# A lower bound that keeps the on-site repulsion, by freezing one spin at a time: the out-of-plane π electrons of diazomethane with its C–H5 bond stretched to 1.40 Å

Diazomethane (CH₂N₂, SMILES C=[N+]=[N-], with its heavy atoms numbered from the left), with its C–H5 bond stretched from 1.07 to 1.40 Å. Bond lengths in Å: C–N2 1.25; N2–N3 1.13. We keep 4 electrons in 3 atom-centred combinations of RHF/cc-pVDZ orbitals, and freeze the other 18. They are 1 = p(C), 2 = p(N2), 3 = p(N3). Only the Coulomb integrals (pp|qq) are kept, and the mean field of the others is included in h.

H = Σ h_pq E_pq + ½ Σ (pq|rs) (E_pq E_rs − δ_qr E_ps), where E_pq = a†_p↑ a_q↑ + a†_p↓ a_q↓. It is defined by these rounded integrals, in units of 10 millihartree, with h_pq = h_qp and (pq|rs) = (qp|rs) = (rs|pq). Any others are zero.
h11 = −131, h22 = −180, h33 = −159, h12 = −17, h13 = 4, h23 = −21
(11|11) = 59, (11|22) = 36, (11|33) = 21, (22|22) = 78, (22|33) = 40, (33|33) = 72

Proved bounds are rounded outwards, gaps and percentages come from the printed bounds, and a number after “at most” is rounded up. Means, estimates and other approximate numbers below are rounded one at a time, so a list of them can miss its exact total in the last digit, and one that shows as zero may just be small.

The aim is to bound the lowest energy E of 4 electrons from below, by an argument whose matrices have only one row for each orbital. Write n1 = E_11, T12 = E_12 + E_21 and so on, and |A|² = A†A.

## A trial state

For an upper bound use a Gutzwiller state ψ. Start from the determinant with these molecular orbitals, given as unnormalized combinations of orbitals 1 to 3:
two electrons in each of (−11, 20, 50) and (25, 14, −1)
Expand it in occupations of the original orbitals, and multiply each term by g_p for every doubly occupied p, with g = (0.5, 0.9, 0.6).
Summing exactly over its 9 determinants gives, for the occupations and the main hops,
⟨n1⟩ ≈ 1.31, ⟨n2⟩ ≈ 1.17, ⟨n3⟩ ≈ 1.52, ⟨T12⟩ ≈ 1.43, ⟨T23⟩ ≈ 1.24
The one-electron part of H has the mean −678.19 and the repulsion 234.37, both rounded up, so E ≤ −443.82.

## Dropping the fluctuations

Measure the charges from round values near their means, δn = n − (1.3, 1.2, 1.5), and let W = ½ Σ (pp|qq) δn_p δn_q, summed over all p and q. Then
H − W = −356.125 − 9.1 n1 − 18.6 n2 − 11.7 n3 − 17 T12 + 4 T13 − 21 T23
Call the matrix of this one-electron operator F. Its eigenvalues, rounded down and checked exactly, are −40.41, −14.07 and 15.07. The Coulomb matrix (pp|qq) is positive definite, so dropping W and filling the lowest levels gives Onsager's bound, E ≥ −356.125 − 2·40.41 − 2·14.07 = −465.085.

That is about 21.27 below the upper bound, and ⟨W⟩ in ψ accounts for 18.25 of it, because hopping keeps the charges fluctuating:
⟨δn1²⟩ ≈ 0.31, ⟨δn2²⟩ ≈ 0.41, ⟨δn3²⟩ ≈ 0.30

## How much on-site repulsion can be kept

The next argument can handle on-site terms ½ u_p δn_p², so take as much of them out of W as leaves the rest a sum of squares. Then Σ u_p c_p² can't exceed Σ (pp|qq) c_p c_q for any charges c that add up to zero. The tightest limits from moving one charge between two orbitals, along with the tightest for each orbital, are
u1 + u2 ≤ 65, u2 + u3 ≤ 70
W is smallest on a pattern of charges near c = (−1, 2, −1), which gives the limit u1 + 4 u2 + u3 ≤ 181.
Each unit of u_p gains about ½ ⟨δn_p²⟩, and the estimates here use unrounded values. Equal values can go up to about 30.0, for an estimated gain of 15.3. By this estimate, it is better to spend where the fluctuation is largest for its coefficient in these limits. Within the limits from every possible c, we maximize a weighted sum of the √(u_p + ū), where ū is the limit for equal values. We try weighting by the fluctuations, and then by how fast each u_p raises the next argument's bound, and keep the u with the higher bound. Tuning numerically gives
u = (41, 22, 46), with an estimated gain of 17.7.
The δn add up to zero, so eliminate δn3 from W′ = W − ½ Σ u_p δn_p² and complete the square in each of the others in turn. The weights are about 1.0 and 0.75, both positive, so W′ ≥ 0, and dropping it leaves a Hubbard model.

## Freezing one spin at a time

Let z_p = n_p − 1 and s_pσ = 2 a†_pσ a_pσ − 1, which is ±1. Then ½ u_p z_p² = Δ_p (1 + s_p↑ s_p↓), with Δ = u/4. Following Langer and Mattis, give half of this interaction to each spin. The up electrons then move in a potential ±Δ_p that the down electrons set:
K↑ = Σ M_pq (a†_p↑ a_q↑ − ½ δ_pq), with M_pq = f_pq + δ_pq Δ_p s_p↓,
and likewise for K↓. Off the diagonal, f = F. On it, f_pp = F_pp − u_p z̄_p − μ − v_p, where z̄ = z − δn is roughly the mean of z, and μ is a chemical potential, which is tuned, and usually puts zero between the filled and empty eigenvalues of f, or near a half-filled one. The terms v_p z_p are held back to cancel ones that the squares will produce, so v is adjusted to match those, both before and after the squares are rounded. Take
Δ = (10.25, 5.5, 11.5)
z̄ = (0.3, 0.2, 0.5)
μ = −4
v = (−3.8, −0.9, −6.2)
Then f has the diagonal (−13.6, −18.1, −24.5). The constant gains tr F + Σ Δ + ½ Σ u z̄² + μ Σ z, and becomes −356.125 − 39.4 + 27.25 + 8.035 − 4 = −364.24. So
H ≥ K↑ + K↓ − 364.24 − 3.8 z1 − 0.9 z2 − 6.2 z3

For two vectors χ and φ, let C = Σ χ_p a_p↑ and B = Σ (Mφ)_p a_p↑. The s_p↓ commute with every a_q↑, so B†B + BB† is just |Mφ|², and the terms with six fermion operators cancel between these two squares:
|wC + B|² + |wC† − B†|² = w² |χ|² + |Mφ|² + w ([C†, B] + [B†, C])
If the χ and φ run over dual bases, the commutators add up to 4K↑. Since s² = 1, |Mφ|² = φ·Qφ + 2 Σ Δ_p φ_p (fφ)_p s_p↓, where Q = f² + Δ². So, dividing by 4w and adding the two spins,
K↑ + K↓ ≥ −Σ (w |χ|² + φ·Qφ/w)/2 − Σ r_p z_p, with r_p = Δ_p Σ φ_p (fφ)_p/w,
where the unlabelled sums run over the basis, and each member has its own w > 0. Call the first sum the cost. The lower triangle of Q, rounded, is
1: 595
2: 455, 1088
3: 205, 827, 1190

## Choosing the basis

The simplest choice makes χ = φ each orbital in turn, with w = √Q_pp. The cost is then about 24.4 + 33.0 + 34.5 = 91.9, which would give about −456.1 if the terms in z still cancelled. That wastes the off-diagonal part of Q. Replacing the basis vector φ⁽ᵏ⁾ by φ⁽ᵏ⁾ − x φ⁽ʲ⁾, and χ⁽ʲ⁾ by χ⁽ʲ⁾ + x χ⁽ᵏ⁾, keeps the bases dual. To second order it is best at x = Q_jk/(w_j (w_j + w_k)), where it gains Q_jk²/(2 w_j w_k (w_j + w_k)). These are the pairs with a Q_jk that is not rounded to zero, or the twelve largest if there are more, worked out from the unrounded Q.

| j, k | x | estimated gain |
| --- | --- | --- |
| 1, 2 | 0.33 | 2.24 |
| 1, 3 | 0.14 | 0.42 |
| 2, 3 | 0.37 | 4.45 |

No basis can bring the cost below the trace of √Q, which is about 83.6. That is reached when Σ w χχᵀ = √Q, so take the χ from completing squares in √Q, which to first order gives the x above. We choose the basis before the last adjustment of v, and so with a Q slightly different from the one shown. The dual vectors φ form a triangular matrix. Round it to one decimal, move entries below its diagonal by 0.1 where that lowers the cost, and drop those that gain almost nothing. The χ are then the exact duals of the φ, and are shown rounded. Each w is near √(φ·Qφ/|χ|²), and each cost (w |χ|² + φ·Qφ/w)/2 is rounded up.

| φ | χ | φ·Qφ | w | cost |
| --- | --- | --- | --- | --- |
| (1, 0, 0) | (1, 0.4, 0.1) | 595.02 | 23 | 26.4 |
| (−0.4, 1, 0) | (0, 1, 0.5) | 819.1 | 26 | 32.01 |
| (0.1, −0.5, 1) | (0, 0, 1) | 636.2 | 25 | 25.23 |

They give r ≈ (−3.78, −0.89, −6.26). Since |z_p| ≤ 1, what is left of Σ (v_p − r_p) z_p is at least −0.09. Hence
E ≥ −364.24 − 26.4 − 32.01 − 25.23 − 0.09 = −447.97
which closes 80% of the gap between Onsager's bound and the upper bound.

## Where the slack is

The lower bound is at most 4.15 below the upper bound. Evaluating each nonnegative part in ψ shows where that slack lies.

| part | slack |
| --- | --- |
| W′, the repulsion that was dropped | 0.51 |
| the squares of the first row | 1.16 |
| the squares of the second row | 0.46 |
| the squares of the third row | 1.88 |
| rounding, and the leftover terms in z | 0.13 |
| rounding of the total and of the rows above | 0.01 |

## Result

So −447.97 ≤ E ≤ −443.82 is proved for this Hamiltonian. The window is 4.15 wide (about 42 millihartree). Diagonalizing in floating point gives E ≈ −443.89, which isn't part of the proof.

# The same method for two Be–C σ bonds of the molecule [CH3][Be][CH3] with its C1–Be and Be–C3 bonds stretched to 2.05 Å

The molecule C₂H₆Be (SMILES [CH3][Be][CH3], with its heavy atoms numbered from the left), with its C1–Be and Be–C3 bonds stretched from 1.72 to 2.05 Å. We keep 4 electrons in 4 atom-centred combinations of RHF/6-31G orbitals, and freeze the other 18. They are 1 = sp(C1→Be), 2 = sp(Be→C1), 3 = sp(Be→C3), 4 = sp(C3→Be). Only the Coulomb integrals (pp|qq) are kept, and the mean field of the others is included in h.

H = Σ h_pq E_pq + ½ Σ (pq|rs) (E_pq E_rs − δ_qr E_ps), where E_pq = a†_p↑ a_q↑ + a†_p↓ a_q↓. It is defined by these rounded integrals, in units of 10 millihartree, with h_pq = h_qp and (pq|rs) = (qp|rs) = (rs|pq). Any others are zero.
h11 = −123, h22 = −110, h33 = −110, h44 = −123, h12 = −23, h13 = 6, h14 = −6, h23 = −11, h24 = 6, h34 = −23
(11|11) = 74, (11|22) = 37, (11|33) = 22, (11|44) = 16, (22|22) = 47, (22|33) = 33, (22|44) = 22, (33|33) = 47, (33|44) = 37, (44|44) = 74

The aim is to bound the lowest energy E of 4 electrons from below, by an argument whose matrices have only one row for each orbital.

## A trial state

For an upper bound use a Gutzwiller state ψ. Start from the determinant with these molecular orbitals, given as unnormalized combinations of orbitals 1 to 4:
two electrons in each of (20, 12, 1, 0) and (0, 1, 12, 20)
Expand it in occupations of the original orbitals, and multiply each term by g_p for every doubly occupied p, with g = (0.6, 1, 1, 0.6).
Summing exactly over its 36 determinants gives, for the occupations and the main hops,
⟨n1⟩ ≈ 1.19, ⟨n2⟩ ≈ 0.81, ⟨n3⟩ ≈ 0.81, ⟨n4⟩ ≈ 1.19, ⟨T12⟩ ≈ 1.90, ⟨T13⟩ ≈ 0.03, ⟨T14⟩ ≈ −0.15, ⟨T23⟩ ≈ 0.16, ⟨T24⟩ ≈ 0.03, ⟨T34⟩ ≈ 1.90
The one-electron part of H has the mean −558.77 and the repulsion 184.98, both rounded up, so E ≤ −373.79.

## Dropping the fluctuations

Measure the charges from round values near their means, δn = n − (1.2, 0.8, 0.8, 1.2), and let W = ½ Σ (pp|qq) δn_p δn_q, summed over all p and q. Then
H − W = −294.08 − 4.8 n1 + 1.3 n2 + 1.3 n3 − 4.8 n4 − 23 T12 + 6 T13 − 6 T14 − 11 T23 + 6 T24 − 23 T34
Its eigenvalues, rounded down and checked exactly, are −27.26, −22.78, 6.75 and 36.27. The Coulomb matrix (pp|qq) is positive definite, so dropping W and filling the lowest levels gives Onsager's bound, E ≥ −294.08 − 2·27.26 − 2·22.78 = −394.16.

That is about 20.37 below the upper bound, and ⟨W⟩ in ψ accounts for 17.41 of it, because hopping keeps the charges fluctuating:
⟨δn1²⟩ ≈ 0.37, ⟨δn2²⟩ ≈ 0.37, ⟨δn3²⟩ ≈ 0.37, ⟨δn4²⟩ ≈ 0.37

## How much on-site repulsion can be kept

The next argument can handle on-site terms ½ u_p δn_p², so take as much of them out of W as leaves the rest a sum of squares. Then Σ u_p c_p² can't exceed Σ (pp|qq) c_p c_q for any charges c that add up to zero. The tightest limits from moving one charge between two orbitals, along with the tightest for each orbital, are
u1 + u2 ≤ 47, u2 + u3 ≤ 28, u3 + u4 ≤ 47
W is smallest on a pattern of charges near c = (−1, 3, −3, 1), which gives the limit u1 + 9 u2 + 9 u3 + u4 ≤ 188.
Equal values can go up to about 9.4, for an estimated gain of 6.9. Tuning numerically gives
u = (37, 3, 3, 37), with an estimated gain of 14.7.
With these values, the rest of W is smallest on a pattern of charges near c = (−2, 3, −3, 2), which gives the limit 4 u1 + 9 u2 + 9 u3 + 4 u4 ≤ 356.
The δn add up to zero, so eliminate δn4 from W′ = W − ½ Σ u_p δn_p² and complete the square in each of the others in turn. The weights are about 21, 3.1 and 0.28, all positive, so W′ ≥ 0, and dropping it leaves a Hubbard model.

## Freezing one spin at a time

Take
Δ = (9.25, 0.75, 0.75, 9.25)
z̄ = (0.2, −0.2, −0.2, 0.2)
μ = −7
v = (−2, 0.2, 0.1, −2.2)
Then f has the diagonal (−3.2, 8.7, 8.8, −3). The constant gains tr F + Σ Δ + ½ Σ u z̄² + μ Σ z, and becomes −294.08 − 7 + 20 + 1.6 = −279.48. So
H ≥ K↑ + K↓ − 279.48 − 2 z1 + 0.2 z2 + 0.1 z3 − 2.2 z4

The lower triangle of Q, rounded, is
1: 697
2: −229, 762
3: 425, −469, 764
4: −239, 425, −235, 696

## Choosing the basis

The simplest choice makes χ = φ each orbital in turn, with w = √Q_pp. The cost is then about 26.4 + 27.6 + 27.6 + 26.4 = 108.0, which would give about −387.5 if the terms in z still cancelled. That wastes the off-diagonal part of Q. These are the pairs with a Q_jk that is not rounded to zero, or the twelve largest if there are more, worked out from the unrounded Q.

| j, k | x | estimated gain |
| --- | --- | --- |
| 1, 2 | −0.16 | 0.66 |
| 1, 3 | 0.30 | 2.29 |
| 1, 4 | −0.17 | 0.78 |
| 2, 3 | −0.31 | 2.60 |
| 2, 4 | 0.29 | 2.30 |
| 3, 4 | −0.16 | 0.70 |

No basis can bring the cost below the trace of √Q, which is about 99.3. That is reached when Σ w χχᵀ = √Q, so take the χ from completing squares in √Q, which to first order gives the x above.

| φ | χ | φ·Qφ | w | cost |
| --- | --- | --- | --- | --- |
| (1, 0, 0, 0) | (1, −0.1, 0.33, −0.13) | 697 | 25 | 28.14 |
| (0.1, 1, 0, 0) | (0, 1, −0.3, 0.3) | 724 | 25 | 29.23 |
| (−0.3, 0.3, 1, 0) | (0, 0, 1, 0) | 400.6 | 20 | 20.02 |
| (0.1, −0.3, 0, 1) | (0, 0, 0, 1) | 482 | 22 | 21.96 |

They give r ≈ (−2.03, 0.16, 0.14, −2.27). Since |z_p| ≤ 1, what is left of Σ (v_p − r_p) z_p is at least −0.18. Hence
E ≥ −279.48 − 28.14 − 29.23 − 20.02 − 21.96 − 0.18 = −379.01
which closes 74% of the gap between Onsager's bound and the upper bound.

## Where the slack is

The lower bound is at most 5.22 below the upper bound.

| part | slack |
| --- | --- |
| W′, the repulsion that was dropped | 2.66 |
| the squares of the first row | 0.44 |
| the squares of the second row | 0.72 |
| the squares of the third row | 0.60 |
| the squares of the fourth row | 0.56 |
| rounding, and the leftover terms in z | 0.23 |
| rounding of the total and of the rows above | 0.01 |

## Result

So −379.01 ≤ E ≤ −373.79 is proved for this Hamiltonian. The window is 5.22 wide (about 52 millihartree). Diagonalizing in floating point gives E ≈ −373.99, which isn't part of the proof.

# The same method for two Be–C σ bonds of the molecule [CH3][Be][CH3] with its C1–Be and Be–C3 bonds stretched to 2.95 Å

The molecule C₂H₆Be (SMILES [CH3][Be][CH3], with its heavy atoms numbered from the left), with its C1–Be and Be–C3 bonds stretched from 1.72 to 2.95 Å. We keep 4 electrons in 4 atom-centred combinations of RHF/6-31G orbitals, and freeze the other 18. They are 1 = sp(C1→Be), 2 = sp(Be→C1), 3 = sp(Be→C3), 4 = sp(C3→Be). Only the Coulomb integrals (pp|qq) are kept, and the mean field of the others is included in h.

H = Σ h_pq E_pq + ½ Σ (pq|rs) (E_pq E_rs − δ_qr E_ps), where E_pq = a†_p↑ a_q↑ + a†_p↓ a_q↓. It is defined by these rounded integrals, in units of 10 millihartree, with h_pq = h_qp and (pq|rs) = (qp|rs) = (rs|pq). Any others are zero.
h11 = −97, h22 = −99, h33 = −99, h44 = −97, h12 = −9, h13 = 2, h14 = −1, h23 = −8, h24 = 2, h34 = −9
(11|11) = 64, (11|22) = 27, (11|33) = 16, (11|44) = 10, (22|22) = 43, (22|33) = 28, (22|44) = 16, (33|33) = 43, (33|44) = 27, (44|44) = 64

The aim is to bound the lowest energy E of 4 electrons from below, by an argument whose matrices have only one row for each orbital.

## A trial state

For an upper bound use a Gutzwiller state ψ. Start from the determinant with these molecular orbitals, given as unnormalized combinations of orbitals 1 to 4:
two electrons in each of (20, 9, 2, −1) and (−1, 2, 9, 20)
Expand it in occupations of the original orbitals, and multiply each term by g_p for every doubly occupied p, with g = (0.25, 1, 1, 0.25).
Summing exactly over its 36 determinants gives, for the occupations and the main hops,
⟨n1⟩ ≈ 1.05, ⟨n2⟩ ≈ 0.95, ⟨n3⟩ ≈ 0.95, ⟨n4⟩ ≈ 1.05, ⟨T12⟩ ≈ 1.54, ⟨T23⟩ ≈ 0.55, ⟨T34⟩ ≈ 1.54
The one-electron part of H has the mean −423.484 and the repulsion 134.992, both rounded up, so E ≤ −288.49.

## Dropping the fluctuations

Measure the charges from round values near their means, δn = n − (1.1, 0.9, 0.9, 1.1), and let W = ½ Σ (pp|qq) δn_p δn_q, summed over all p and q. Then
H − W = −232.19 − 8.9 n1 − 9.3 n2 − 9.3 n3 − 8.9 n4 − 9 T12 + 2 T13 − T14 − 8 T23 + 2 T24 − 9 T34
Its eigenvalues, rounded down and checked exactly, are −21.52, −16.09, −5.69 and 6.88. The Coulomb matrix (pp|qq) is positive definite, so dropping W and filling the lowest levels gives Onsager's bound, E ≥ −232.19 − 2·21.52 − 2·16.09 = −307.41.

That is about 18.92 below the upper bound, and ⟨W⟩ in ψ accounts for 11.74 of it, because hopping keeps the charges fluctuating:
⟨δn1²⟩ ≈ 0.20, ⟨δn2²⟩ ≈ 0.25, ⟨δn3²⟩ ≈ 0.25, ⟨δn4²⟩ ≈ 0.20

## How much on-site repulsion can be kept

The next argument can handle on-site terms ½ u_p δn_p², so take as much of them out of W as leaves the rest a sum of squares. Then Σ u_p c_p² can't exceed Σ (pp|qq) c_p c_q for any charges c that add up to zero. The tightest limits from moving one charge between two orbitals, along with the tightest for each orbital, are
u1 + u2 ≤ 53, u2 + u3 ≤ 30, u3 + u4 ≤ 53
W is smallest on a pattern of charges near c = (−1, 3, −3, 1), which gives the limit u1 + 9 u2 + 9 u3 + u4 ≤ 246.
Equal values can go up to about 12.1, for an estimated gain of 5.5. Tuning numerically gives
u = (38, 7, 7, 38), with an estimated gain of 9.5.
With these values, the rest of W is smallest on a pattern of charges near c = (−2, 3, −3, 2), which gives the limit 4 u1 + 9 u2 + 9 u3 + 4 u4 ≤ 438.
The δn add up to zero, so eliminate δn4 from W′ = W − ½ Σ u_p δn_p² and complete the square in each of the others in turn. The weights are about 16, 3.6 and 0.42, all positive, so W′ ≥ 0, and dropping it leaves a Hubbard model.

## Freezing one spin at a time

Take
Δ = (9.5, 1.75, 1.75, 9.5)
z̄ = (0.1, −0.1, −0.1, 0.1)
μ = −12
v = (−0.7, 0.1, 0.1, −0.6)
Then f has the diagonal (0, 3.3, 3.3, −0.1). The constant gains tr F + Σ Δ + ½ Σ u z̄² + μ Σ z, and becomes −232.19 − 36.4 + 22.5 + 0.45 = −245.64. So
H ≥ K↑ + K↓ − 245.64 − 0.7 z1 + 0.1 z2 + 0.1 z3 − 0.6 z4

The lower triangle of Q, rounded, is
1: 176
2: −48, 163
3: 88, −89, 163
4: −36, 87, −47, 176

## Choosing the basis

The simplest choice makes χ = φ each orbital in turn, with w = √Q_pp. The cost is then about 13.3 + 12.8 + 12.8 + 13.3 = 52.2, which would give about −297.8 if the terms in z still cancelled. That wastes the off-diagonal part of Q. These are the pairs with a Q_jk that is not rounded to zero, or the twelve largest if there are more, worked out from the unrounded Q.

| j, k | x | estimated gain |
| --- | --- | --- |
| 1, 2 | −0.14 | 0.26 |
| 1, 3 | 0.25 | 0.87 |
| 1, 4 | −0.10 | 0.14 |
| 2, 3 | −0.27 | 0.95 |
| 2, 4 | 0.26 | 0.87 |
| 3, 4 | −0.14 | 0.25 |

No basis can bring the cost below the trace of √Q, which is about 49.0. That is reached when Σ w χχᵀ = √Q, so take the χ from completing squares in √Q, which to first order gives the x above.

| φ | χ | φ·Qφ | w | cost |
| --- | --- | --- | --- | --- |
| (1, 0, 0, 0) | (1, −0.1, 0.23, −0.03) | 176.3 | 13 | 13.7 |
| (0.1, 1, 0, 0) | (0, 1, −0.3, 0.3) | 155.2 | 11 | 13.55 |
| (−0.2, 0.3, 1, 0) | (0, 0, 1, 0) | 102.1 | 10 | 10.11 |
| (0, −0.3, 0, 1) | (0, 0, 0, 1) | 138.5 | 12 | 11.78 |

They give r ≈ (−0.644, 0.064, 0.088, −0.554). Since |z_p| ≤ 1, what is left of Σ (v_p − r_p) z_p is at least −0.15. Hence
E ≥ −245.64 − 13.7 − 13.55 − 10.11 − 11.78 − 0.15 = −294.93
which closes 66% of the gap between Onsager's bound and the upper bound.

## Where the slack is

The lower bound is at most 6.44 below the upper bound.

| part | slack |
| --- | --- |
| W′, the repulsion that was dropped | 2.26 |
| the squares of the first row | 0.36 |
| the squares of the second row | 1.56 |
| the squares of the third row | 1.42 |
| the squares of the fourth row | 0.66 |
| rounding, and the leftover terms in z | 0.17 |
| rounding of the total and of the rows above | 0.01 |

## Result

So −294.93 ≤ E ≤ −288.49 is proved for this Hamiltonian. The window is 6.44 wide (about 64 millihartree). Diagonalizing in floating point gives E ≈ −288.85, which isn't part of the proof.

# The same method for 5 electrons in 5 orbitals of the radical C#C[N]C

The radical C₃H₄N (SMILES C#C[N]C, with its heavy atoms numbered from the left). Bond lengths in Å: C1–C2 1.23; C2–N 1.26; C4–H7 1.09. We keep 5 electrons in 5 atom-centred combinations of ROHF/6-31G* orbitals of the doublet, and freeze the other 24. They are 1 = sp(C4→H7), 2 = s(H7), 3 = pz(C1), 4 = pz(C2), 5 = p(N). Only the Coulomb integrals (pp|qq) are kept, and the mean field of the others is included in h.

H = Σ h_pq E_pq + ½ Σ (pq|rs) (E_pq E_rs − δ_qr E_ps), where E_pq = a†_p↑ a_q↑ + a†_p↓ a_q↓. It is defined by these rounded integrals, in units of 10 millihartree, with h_pq = h_qp and (pq|rs) = (qp|rs) = (rs|pq). Any others are zero.
h11 = −168, h22 = −141, h33 = −114, h44 = −147, h55 = −168, h12 = −40, h15 = −10, h24 = 1, h25 = 1, h34 = −18, h35 = 5, h45 = −18
(11|11) = 80, (11|22) = 49, (11|33) = 14, (11|44) = 21, (11|55) = 32, (22|22) = 82, (22|33) = 12, (22|44) = 17, (22|55) = 24, (33|33) = 60, (33|44) = 35, (33|55) = 21, (44|44) = 65, (44|55) = 36, (55|55) = 70

The aim is to bound the lowest energy E of 5 electrons from below, by an argument whose matrices have only one row for each orbital.

## A trial state

For an upper bound use a Gutzwiller state ψ. Start from the determinant with these molecular orbitals, given as unnormalized combinations of orbitals 1 to 5:
two electrons in each of (50, 49, −4, −2, 9) and (0, −5, 33, 41, 50)
one up electron in (4, 8, 50, 12, −41)
Expand it in occupations of the original orbitals, and multiply each term by g_p for every doubly occupied p, with g = (0.95, 0.75, 0.5, 0.95, 0.5).
Summing exactly over its 100 determinants gives, for the occupations and the main hops,
⟨n1⟩ ≈ 1.11, ⟨n2⟩ ≈ 0.89, ⟨n3⟩ ≈ 0.90, ⟨n4⟩ ≈ 0.98, ⟨n5⟩ ≈ 1.12, ⟨T12⟩ ≈ 1.94, ⟨T15⟩ ≈ 0.26, ⟨T34⟩ ≈ 1.28, ⟨T35⟩ ≈ 0.00, ⟨T45⟩ ≈ 1.35
The one-electron part of H has the mean −874.469 and the repulsion 294.166, both rounded up, so E ≤ −580.30.

## Dropping the fluctuations

Measure the charges from round values near their means, δn = n − (1.1, 0.9, 0.9, 1, 1.1), and let W = ½ Σ (pp|qq) δn_p δn_q, summed over all p and q. Then
H − W = −445.62 − 7.1 n1 − 0.1 n2 − 5.7 n3 − 5 n4 − 14.3 n5 − 40 T12 − 10 T15 + T24 + T25 − 18 T34 + 5 T35 − 18 T45
Its eigenvalues, rounded down and checked exactly, are −45.59, −30.45, −14.44, 20.43 and 37.83. The Coulomb matrix (pp|qq) is positive definite, so dropping W and filling the lowest levels gives Onsager's bound, E ≥ −445.62 − 2·45.59 − 2·30.45 − 14.44 = −612.14.

That is about 31.84 below the upper bound, and ⟨W⟩ in ψ accounts for 27.13 of it, because hopping keeps the charges fluctuating:
⟨δn1²⟩ ≈ 0.42, ⟨δn2²⟩ ≈ 0.41, ⟨δn3²⟩ ≈ 0.23, ⟨δn4²⟩ ≈ 0.38, ⟨δn5²⟩ ≈ 0.25

## How much on-site repulsion can be kept

The next argument can handle on-site terms ½ u_p δn_p², so take as much of them out of W as leaves the rest a sum of squares. Then Σ u_p c_p² can't exceed Σ (pp|qq) c_p c_q for any charges c that add up to zero. The tightest limits from moving one charge between two orbitals, along with the tightest for each orbital, are
u1 + u2 ≤ 64, u1 + u5 ≤ 86, u3 + u4 ≤ 55, u4 + u5 ≤ 63
W is smallest on a pattern of charges near c = (1, 0, −3, 5, −3), which gives the limit u1 + 9 u3 + 25 u4 + 9 u5 ≤ 1057.
Equal values can go up to about 23.9, for an estimated gain of 20.3. Tuning numerically gives
u = (23, 39, 29, 20, 28), with an estimated gain of 23.5.
With these values, the rest of W is smallest on a pattern of charges near c = (2, −2, −1, 2, −1), which gives the limit 4 u1 + 4 u2 + u3 + 4 u4 + u5 ≤ 396.
The δn add up to zero, so eliminate δn5 from W′ = W − ½ Σ u_p δn_p² and complete the square in each of the others in turn. The weights are about 18, 1.0, 6.4 and 0.36, all positive, so W′ ≥ 0, and dropping it leaves a Hubbard model.

## Freezing one spin at a time

Take
Δ = (5.75, 9.75, 7.25, 5, 7)
z̄ = (0.1, −0.1, −0.1, 0, 0.1)
μ = −14
v = (−0.8, 1, 1.4, 0.3, −1.3)
Then f has the diagonal (5.4, 16.8, 9.8, 8.7, −1.8). The constant gains tr F + Σ Δ + ½ Σ u z̄² + μ Σ z, and becomes −445.62 − 32.2 + 34.75 + 0.595 = −442.475. So
H ≥ K↑ + K↓ − 442.475 − 0.8 z1 + z2 + 1.4 z3 + 0.3 z4 − 1.3 z5

The lower triangle of Q, rounded, is
1: 1762
2: −898, 1979
3: −50, −13, 498
4: 140, 8, −423, 750
5: −76, 397, 364, −213, 502

## Choosing the basis

The simplest choice makes χ = φ each orbital in turn, with w = √Q_pp. The cost is then about 42.0 + 44.5 + 22.3 + 27.4 + 22.4 = 158.6, which would give about −601.1 if the terms in z still cancelled. That wastes the off-diagonal part of Q. These are the pairs with a Q_jk that is not rounded to zero, or the twelve largest if there are more, worked out from the unrounded Q.

| j, k | x | estimated gain |
| --- | --- | --- |
| 1, 2 | −0.25 | 2.50 |
| 1, 3 | −0.02 | 0.02 |
| 1, 4 | 0.05 | 0.12 |
| 1, 5 | −0.03 | 0.05 |
| 2, 3 | 0.00 | 0.00 |
| 2, 4 | 0.00 | 0.00 |
| 2, 5 | 0.13 | 1.18 |
| 3, 4 | −0.38 | 2.95 |
| 3, 5 | 0.36 | 2.96 |
| 4, 5 | −0.16 | 0.74 |

No basis can bring the cost below the trace of √Q, which is about 145.8. That is reached when Σ w χχᵀ = √Q, so take the χ from completing squares in √Q, which to first order gives the x above.

| φ | χ | φ·Qφ | w | cost |
| --- | --- | --- | --- | --- |
| (1, 0, 0, 0, 0) | (1, −0.3, 0, 0, 0.04) | 1762 | 40 | 43.86 |
| (0.3, 1, 0, 0, 0) | (0, 1, 0, 0, 0.2) | 1599.1 | 39 | 40.79 |
| (0, 0, 1, 0, 0) | (0, 0, 1, −0.5, 0.55) | 497.6 | 18 | 27.8 |
| (0, 0, 0.5, 1, 0) | (0, 0, 0, 1, 0.1) | 451 | 21 | 21.35 |
| (−0.1, −0.2, −0.6, −0.1, 1) | (0, 0, 0, 0, 1) | 155.2 | 12 | 12.47 |

They give r ≈ (−0.80, 0.95, 1.35, 0.27, −1.28). Since |z_p| ≤ 1, what is left of Σ (v_p − r_p) z_p is at least −0.15. Hence
E ≥ −442.475 − 43.86 − 40.79 − 27.8 − 21.35 − 12.47 − 0.15 = −588.895
which closes 73% of the gap between Onsager's bound and the upper bound.

## Where the slack is

The lower bound is at most 8.60 below the upper bound.

| part | slack |
| --- | --- |
| W′, the repulsion that was dropped | 3.59 |
| the squares of the first row | 0.43 |
| the squares of the second row | 0.45 |
| the squares of the third row | 1.06 |
| the squares of the fourth row | 0.75 |
| the squares of the fifth row | 2.14 |
| rounding, and the leftover terms in z | 0.16 |
| rounding of the total and of the rows above | 0.02 |

## Result

So, rounding outwards, −588.90 ≤ E ≤ −580.30 is proved for this Hamiltonian. The window is 8.60 wide (about 86 millihartree). Diagonalizing in floating point gives E ≈ −580.54, which isn't part of the proof.